Counting the bound states of the well r/(1 + r)⁶

In the continuum in three dimensions, H = −∇² + V(r) (ħ = 1, mass ½), with V(r) = −4000r/(1 + r)⁶. For E = 0, −50 and −120, limit the number N(ℓ) of levels below E with angular momentum ℓ, and the total Σ(2ℓ + 1)N(ℓ).

Limits and their constants are rounded outwards to the digits shown (lower ones down, upper ones up), before being turned into whole counts; bounds on q may have an extra margin. The tables' limits and the percentages come from the printed numbers.

In t = ln r, N(ℓ) counts the levels of −d²/dt² − q below −λ², where λ = ℓ + ½ and q = r²(E − V). At E = 0, q = 4000r³/(1 + r)⁶, which peaks at r ≈ 1.0. As q ≤ 62.51 ≤ 8.5², only ℓ ≤ 7 can count (Hardy). Each nodal interval needs its own share of ∫q₊^p dt, where q₊ = max(q, 0) (Bargmann for p = 1, otherwise Glaser–Martin–Grosse–Thirring):
∫q₊ dt = 400/3 ≈ 133.33, times 1/2, gives N ≤ 66.67/λ
∫q₊² dt = 4000000/693 ≈ 5772.0, times 3/16, gives N ≤ 1083/λ³
∫q₊⁴ dt ≈ 1.5778×10⁷, times 945/8192, gives N ≤ 1821000/λ⁷
Solvable wells in t, with y ∝ r^b, give both limits. Pöschl and Teller's c + Ay/(1 + y)² has ⌈(√(A + b²/4) − 2√(λ² − c))/b − ½⌉ levels. A negative count means none. Interval arithmetic proves:
(a) Aimed at ℓ = 5, y = r^(3/2) allows q ≥ −17.09 + 316y/(1 + y)², so N ≥ ⌈11.361 − 4√(λ² + 17.09)/3⌉.
(b) Aimed at ℓ = 0, y = r² allows q ≥ −0.29 + 248y/(1 + y)², so N ≥ ⌈7.389 − √(λ² + 0.29)⌉.
(c) Aimed at ℓ = 0, y = r² allows q ≤ 0.02 + 296y/(1 + y)², so N ≤ ⌈8.117 − √(λ² − 0.02)⌉.
The table has the three integral limits that depend on λ, which are to be rounded down, and the lettered ones, which are to be rounded up. Then come the range that all the limits prove, and the true N from a validated node count.
ℓ | p=1 | p=2 | p=4 | (a) | (b) | (c) | proved | N
0 | 133.4 | 8670 | 234000000 | 5.80 | 6.65 | 7.64 | 7–8 | 8
1 | 44.5 | 321 | 107000 | 5.49 | 5.79 | 6.63 | 6–7 | 7
2 | 26.7 | 69.4 | 2990 | 4.91 | 4.83 | 5.63 | 5–6 | 6
3 | 19.1 | 25.3 | 284 | 4.13 | 3.84 | 4.62 | 5 | 5
4 | 14.9 | 11.9 | 48.8 | 3.21 | 2.85 | 3.62 | 4 | 4
5 | 12.2 | 6.51 | 11.97 | 2.18 | 1.86 | 2.62 | 3 | 3
6 | 10.3 | 3.95 | 3.72 | 1.09 | 0.86 | 1.62 | 2 | 2
7 | 8.89 | 2.57 | 1.37 | −0.06 | −0.14 | 0.62 | 0–1 | 0
The total, 189, is bracketed by 7 + 18 + 25 + 35 + 36 + 33 + 26 = 180 and 8 + 21 + 30 + 35 + 36 + 33 + 26 + 15 = 204. For ℓ ≤ 7, Bargmann alone allows 1036, and all the integrals 747. Numerically, as λ rises from ½, N drops at λ ≈ 0.590, 1.750, 2.810, 3.810, 4.768, 5.696, 6.599 and 7.481. These have Σλ ≈ 33.504 and Σλ³ ≈ 1082.3, which are 50% and 99.9% of their Lieb–Thirring limits, 66.67 and 1083.

At E = −50, q = 4000r³/(1 + r)⁶ − 50r², which peaks at r ≈ 0.61 and vanishes at 0.0136 and 1.11. As q ≤ 33.53 ≤ 6.5², only ℓ ≤ 5 can count. The integrals are about 42.371, 1017.0 and 816930, so N ≤ 21.19/λ, 190.7/λ³ and 94240/λ⁷.
Morse's c + A(2y − y²) has ⌈(√A − √(λ² − c))/|b| − ½⌉ levels.
(a) Aimed at ℓ = 4, y = r/0.61 allows q ≥ −28.66 + 62(2y − y²), so N ≥ ⌈7.374 − √(λ² + 28.66)⌉.
(b) Aimed at ℓ = 0, y = (r/0.65)^(3/2) allows q ≥ −2.63 + 35(2y − y²), so N ≥ ⌈3.444 − 2√(λ² + 2.63)/3⌉.
(c) Aimed at ℓ = 4, y = (r/0.58)³ allows q ≤ 5.6 + 116y/(1 + y)², so N ≤ ⌈3.125 − 2√(λ² − 5.6)/3⌉ for λ² > 5.6.
(d) Aimed at ℓ = 0, y = (r/0.56)^(5/2) allows q ≤ 140y/(1 + y)², so N ≤ ⌈4.260 − 4λ/5⌉.
ℓ | p=1 | p=2 | p=4 | (a) | (b) | (c) | (d) | proved | N
0 | 42.4 | 1530 | 12100000 | 1.99 | 2.31 | none | 3.86 | 3–4 | 3
1 | 14.2 | 56.6 | 5520 | 1.81 | 1.97 | none | 3.06 | 2–4 | 3
2 | 8.48 | 12.3 | 155 | 1.46 | 1.45 | 2.59 | 2.26 | 2–3 | 2
3 | 6.06 | 4.45 | 14.7 | 0.97 | 0.87 | 1.41 | 1.46 | 1–2 | 2
4 | 4.71 | 2.10 | 2.53 | 0.38 | 0.25 | 0.58 | 0.66 | 1 | 1
5 | 3.86 | 1.15 | 0.62 | −0.31 | −0.38 | −0.18 | −0.14 | 0 | 0
The total, 45, is bracketed by 3 + 6 + 10 + 7 + 9 = 35 and 4 + 12 + 15 + 14 + 9 = 54.

At E = −120, q = 4000r³/(1 + r)⁶ − 120r², which peaks at r ≈ 0.43 and vanishes at 0.0374 and 0.684. As q ≤ 15.01 ≤ 4.5², only ℓ ≤ 3 can count. The integrals are about 15.709, 167.87 and 26846, so N ≤ 7.855/λ, 31.48/λ³ and 3097/λ⁷.
(a) Aimed at ℓ = 2, y = (r/0.43)^(5/4) allows q ≥ −9.32 + 24(2y − y²), so N ≥ ⌈3.419 − 4√(λ² + 9.32)/5⌉.
(b) Aimed at ℓ = 0, y = (r/0.45)² allows q ≥ −0.42 + 15(2y − y²), so N ≥ ⌈1.436 − √(λ² + 0.42)/2⌉.
(c) Aimed at ℓ = 2, y = (r/0.4)⁴ allows q ≤ 3.2 + 52y/(1 + y)², so N ≤ ⌈1.371 − √(λ² − 3.2)/2⌉ for λ² > 3.2.
(d) Aimed at ℓ = 0, y = (r/0.39)³ allows q ≤ 0.03 + 64y/(1 + y)², so N ≤ ⌈2.214 − 2√(λ² − 0.03)/3⌉.
ℓ | p=1 | p=2 | p=4 | (a) | (b) | (c) | (d) | proved | N
0 | 15.8 | 252 | 397000 | 0.94 | 1.02 | none | 1.91 | 2 | 2
1 | 5.24 | 9.33 | 182 | 0.69 | 0.61 | none | 1.23 | 1–2 | 1
2 | 3.15 | 2.02 | 5.08 | 0.26 | 0.14 | 0.50 | 0.56 | 1 | 1
3 | 2.25 | 0.74 | 0.49 | −0.30 | −0.35 | −0.13 | −0.11 | 0 | 0
The total, 10, is bracketed by 2 + 3 + 5 = 10 and 2 + 6 + 5 = 13.